Cluster expansion of a lattice gas on the square lattice: how to share the energy among clusters

The infinite square lattice consists of the integer points (x, y), with metric R² = x² + y². Each site has an occupation n = 0 or 1, and H = Σ V nᵢnⱼ + Σ W nᵢnⱼnₖ + Σ Y nᵢnⱼnₖnₗ − Σ μ nᵢ, counting each pair once, with couplings labelled by symmetry class. W₁ acts on every image of the right triangle (0,0), (1,0), (0,1) (4 per site). W₂ acts on every image of the straight row (0,0), (1,0), (2,0) (2 per site). W₃ acts on every image of the triangle (0,0), (1,0), (2,1) (8 per site). Y acts on every image of the square (0,0), (1,0), (0,1), (1,1) (1 per site).

class | R² | example | pairs per site
1 | 1 | (0,0) to (1,0) | 2
2 | 2 | (0,0) to (1,1) | 2

Bound the ground-state energy per site, E₀, for (V₁, V₂, W₁, W₂, W₃, Y, μ) = (4, 4, −1, −1, 1, −1, 25), (5, 5, 1, 2, 2, −2, 62) and (10, 5, 5, −1, −1, −4, 47).

With spatial averages θ = ⟨n⟩, P = ⟨nᵢnⱼ⟩, T = ⟨nᵢnⱼnₖ⟩ and U = ⟨nᵢnⱼnₖnₗ⟩, the energy per site is E = 2V₁P₁ + 2V₂P₂ + 4W₁T₁ + 2W₂T₂ + 8W₃T₃ + YU − μθ. If a cluster's energy ε averages to E over its symmetry images, then E₀ ≥ min ε. Equal shares divide each coefficient by the number of such terms in the cluster. Optimized shares, from a linear program, move weight between terms that are congruent under the lattice's symmetries. Consistent marginals also allow differences of congruent products that are not in H, which average to zero too. Every bound is checked exactly on all states. The clusters need not be nested, and a site's letter also stands for its value.

sites | cluster | terms in θ, P₁, P₂, T₁, T₂, T₃, U | states up to symmetry
6 | a (0,0), b (1,0), c (2,0), d (0,1), e (1,1), f (2,1) | 6, 7, 4, 8, 2, 4, 2 | 24
9 | a (0,0), b (1,0), c (2,0), d (0,1), e (1,1), f (2,1), g (0,2), k (1,2), l (2,2) | 9, 12, 8, 16, 6, 16, 4 | 102
12 | a (0,−1), b (1,−1), c (−1,0), d (0,0), e (1,0), f (2,0), g (−1,1), k (0,1), l (1,1), m (2,1), o (0,2), p (1,2) | 12, 16, 14, 24, 8, 32, 5 | 570

The 6-site cluster can be checked by hand. The table below lists its states up to symmetry, with their sums of the terms in θ, P₁, P₂, T₁, T₂, T₃, U, and their energies.
For (4, 4, −1, −1, 1, −1, 25), equal shares for (θ, P₁, P₂, T₁, T₂, T₃, U) are (−25/6, 8/7, 2, −1/2, −1, 2, −1/2), which gives ε₁ ≥ −302/21. Adding (211/420)(a + c + d + f) − (211/210)(b + e) − (27/140)(ab + bc + de + ef) + (27/70)(ad + cf) − (18/35)(abd + ade + bcf + cef) + (18/35)(abe + bce + bde + bef), which averages to 0, gives ε₁′ ≥ −58/5.
For (5, 5, 1, 2, 2, −2, 62), equal shares are (−31/3, 10/7, 5/2, 1/2, 2, 4, −1), which gives ε₂ ≥ −808/21. Adding (4/21)(a + c + d + f) − (8/21)(b + e) − (27/14)(ab + bc + de + ef) + (27/7)(ad + cf) − (23/14)(abd + ade + bcf + cef) + (23/14)(abe + bce + bde + bef), which averages to 0, gives ε₂′ ≥ −30.
For (10, 5, 5, −1, −1, −4, 47), equal shares are (−47/6, 20/7, 5/2, 5/2, −1, −2, −2), which gives ε₃ ≥ −538/21. Adding (5/3)(a + c + d + f) − (10/3)(b + e) + (13/42)(ab + bc + de + ef) − (37/84)(ad + cf) − (5/14)be, which averages to 0, gives ε₃′ ≥ −119/6.

abcdef | sums of its terms | 42ε₁ | 140ε₁′ | 42ε₂ | 14ε₂′ | 42ε₃ | 12ε₃′
000000 | 0, 0, 0, 0, 0, 0, 0 | 0 | 0 | 0 | 0 | 0 | 0
000001 | 1, 0, 0, 0, 0, 0, 0 | −175 | −513 | −434 | −142 | −329 | −74
000010 | 1, 0, 0, 0, 0, 0, 0 | −175 | −724 | −434 | −150 | −329 | −134
000011 | 2, 1, 0, 0, 0, 0, 0 | −302 | −1104 | −808 | −299 | −538 | −170
000101 | 2, 0, 0, 0, 0, 0, 0 | −350 | −1026 | −868 | −284 | −658 | −148
000111 | 3, 2, 0, 0, 1, 0, 0 | −471 | −1624 | −1098 | −420 | −789 | −218
001001 | 2, 1, 0, 0, 0, 0, 0 | −302 | −812 | −808 | −210 | −538 | −119
001010 | 2, 0, 1, 0, 0, 0, 0 | −266 | −957 | −763 | −257 | −553 | −178
001011 | 3, 2, 1, 1, 0, 0, 0 | −366 | −1265 | −1056 | −348 | −537 | −155
001100 | 2, 0, 0, 0, 0, 0, 0 | −350 | −1026 | −868 | −284 | −658 | −148
001101 | 3, 1, 0, 0, 0, 0, 0 | −477 | −1325 | −1242 | −352 | −867 | −193
001110 | 3, 1, 1, 0, 0, 1, 0 | −309 | −1057 | −969 | −350 | −846 | −238
001111 | 4, 3, 1, 1, 1, 1, 0 | −451 | −1505 | −1178 | −413 | −872 | −227
010010 | 2, 1, 0, 0, 0, 0, 0 | −302 | −1288 | −808 | −280 | −538 | −238
010011 | 3, 2, 1, 1, 0, 0, 0 | −366 | −1386 | −1056 | −364 | −537 | −214
010101 | 3, 0, 2, 0, 0, 0, 0 | −357 | −1190 | −1092 | −364 | −777 | −222
010111 | 4, 3, 2, 2, 1, 0, 0 | −472 | −1624 | −1220 | −420 | −578 | −202
011011 | 4, 4, 2, 4, 0, 0, 1 | −445 | −1624 | −1244 | −420 | −290 | −125
011101 | 4, 2, 2, 1, 0, 1, 0 | −373 | −1218 | −1217 | −399 | −845 | −223
011110 | 4, 3, 2, 2, 0, 2, 0 | −262 | −924 | −968 | −336 | −704 | −238
011111 | 5, 5, 3, 5, 1, 2, 1 | −383 | −1302 | −1072 | −364 | −499 | −161
101101 | 4, 2, 0, 0, 0, 0, 0 | −604 | −1624 | −1616 | −420 | −1076 | −238
101111 | 5, 4, 2, 2, 1, 2, 0 | −431 | −1386 | −1258 | −406 | −955 | −236
111111 | 6, 7, 4, 8, 2, 4, 2 | −336 | −1120 | −840 | −280 | −462 | −132

For (4, 4, −1, −1, 1, −1, 25), take particles only where y ≡ 0 mod 2 (2-site cell). Its moments (θ, P₁, P₂, T₁, T₂, T₃, U) are (1/2, 1/4, 0, 0, 1/4, 0, 0), so E₀ ≤ −11. The table gives a lowest state of each cluster under equal shares, and its lower bounds. Gaps, in brackets, are relative to the ordering energy (a uniformly random configuration’s energy minus this one’s), −133/16 + 11 = 43/16. Consistent marginals gain nothing over optimized shares on these clusters.

sites | lowest state | equal | optimized
6 | 101101 | −302/21 (126%) | −58/5 (22%)
9 | 101101101 | −44/3 (136%) | −11
12 | 011011101101 | −1216/105 (22%) | −11

So E₀ = −11. On 6 sites equal shares pick 101101, which, averaged over the cluster's symmetries, gives ⟨b⟩ = 0 but ⟨a⟩ = 1, although these are congruent.

For (5, 5, 1, 2, 2, −2, 62), take vacancies only at (0,0), with periods (2,0), (0,2) (4-site 2×2 cell). Its moments are (3/4, 1/2, 1/2, 1/4, 1/2, 1/4, 0), so E₀ ≤ −59/2. Gaps, in brackets, are relative to the ordering energy, −185/8 + 59/2 = 51/8. Consistent marginals gain nothing over optimized shares on these clusters.

sites | lowest state | equal | optimized
6 | 101101 | −808/21 (141%) | −30 (7.8%)
9 | 101101101 | −110/3 (112%) | −59/2
12 | 111001101111 | −923/28 (54%) | −59/2

So E₀ = −59/2. On 6 sites equal shares pick 101101, which gives ⟨ad⟩ = 1 but ⟨ab⟩ = 0.

For (10, 5, 5, −1, −1, −4, 47), take particles only where 2x + y ≡ 0, 1 mod 4 (4-site cell). Its moments are (1/2, 1/8, 1/4, 0, 0, 1/8, 0), so E₀ ≤ −39/2. Gaps, in brackets, are relative to the ordering energy, −15 + 39/2 = 9/2. Consistent marginals gain nothing over optimized shares on these clusters.

sites | lowest state | equal | optimized
6 | 101101 | −538/21 (136%) | −119/6 (7.4%)
9 | 101101101 | −76/3 (130%) | −39/2
12 | 111001100111 | −535/21 (133%) | −39/2

So E₀ = −39/2.

The linear programs for the two largest clusters took 0.06 s on 9 sites and 0.3 s on 12 sites.